A renormalized lower bound for a spin-½ chain with XXZ, ZIZ, YY and Z terms

Each site n ∈ ℤ has a spin ½, with Pauli matrices Xₙ, Yₙ, Zₙ, and

H = Σₙ [XₙXₙ₊₁Zₙ₊₂ − 0.75 ZₙZₙ₊₂ + YₙYₙ₊₁ + 0.25 Zₙ].

Bound the ground-state energy per site, e, by consistent marginals that a matrix-product tensor compresses.

Bounds are rounded outwards (lower ones down, upper ones up). Gaps come from the printed numbers.

Take the matrix-product state with A(↑) = [[0, −2], [−2, 0]] and A(↓) = [[4, 0], [0, −1]]. On the entries 11, 12, 22 of a symmetric M, its transfer map M → ΣAMAᵀ is [[16, 0, 4], [0, 0, 0], [4, 0, 1]], with leading eigenvalue 17. Contracting with the fixed point [[0.800, 0], [0, 0.200]] (shown rounded) on both sides gives ⟨XₙXₙ₊₁Zₙ₊₂⟩ = −0.3664, ⟨ZₙZₙ₊₂⟩ = 0.6061, ⟨YₙYₙ₊₁⟩ = −0.4706 and ⟨Zₙ⟩ = −0.7785, so e ≤ −1.4862. Bond dimension χ = 48 gives e ≤ −1.4999. The best product state found has −1.0625, which puts the correlation energy at about 0.4374. Gaps to −1.4999, in brackets below, are fractions of that.

Minimizing the energy over density matrices of a window whose left and right marginals agree gives e ≥ −2.155 on 3 sites (150%), −1.580 on 4 (18%), −1.541 on 5 (9.4%), −1.540 on 6 (9.2%), −1.512 on 7 (2.8%) and −1.5042 on 8 (0.98%), the last in 13 s.

Beyond six sites, keep only ω = (1⊗W⊗1)ρ(1⊗W⊗1)ᵀ, of side 4χ², where W sends the inner spins to the product of their matrices: ↑↑ → [[4, 0], [0, 4]], ↑↓ → [[0, 2], [−8, 0]], ↓↑ → [[0, −8], [2, 0]], ↓↓ → [[16, 0], [0, 1]], and so on. If R and L multiply in one more spin's matrix on the right and on the left, the next length's ω′ ⪰ 0 has tr_right ω′ = (1⊗R)ω(1⊗R)ᵀ and tr_left ω′ = (L⊗1)ω(L⊗1)ᵀ. The state is also averaged over the rotation by π about z, which the six-site ρ must respect. The true state meets all these conditions whatever the tensor, so each entry below is a lower bound on e. A column ends when it stalls, closes the gap or grows costly.

sites | side of ρ | the tensor above | a χ = 3 tensor with energy −1.4907 | a χ = 4 tensor with energy −1.4949
8 | 256 | −1.5081 (1.9%), 0.1 s | −1.5045 (1.1%), 0.3 s | −1.5042 (0.98%), 3 s
12 | 4096 | −1.5049 (1.1%), 0.2 s | −1.5025 (0.59%), 0.9 s | −1.5015 (0.37%), 11 s
16 | 65536 | −1.5045 (1.1%), 0.3 s | −1.5023 (0.55%), 2 s | −1.5012 (0.30%), 30 s
24 | 2²⁴ | −1.5045 (1.1%), 0.5 s | −1.5023 (0.55%), 4 s | −1.5012 (0.30%), 49 s

Compression leaves a gap of 0.0013 at best in this table, 3.3 times smaller than the 0.0043 of eight full sites. A random χ = 2 tensor gives −1.5062 (1.4%) on 12 sites. Altogether −1.5012 ≤ e ≤ −1.4999. The lower bound comes from the table's entry for 24 sites and χ = 4, and the upper from the state with χ = 48, by separate certificates that are not printed.

uncertified mean | optimum on 24 sites, χ = 4 | a trial state of large χ
XₙXₙ₊₁Zₙ₊₂ | −0.3827 | −0.3809
ZₙZₙ₊₂ | 0.5718 | 0.5769
YₙYₙ₊₁ | −0.5056 | −0.5003
Zₙ | −0.7361 | −0.7442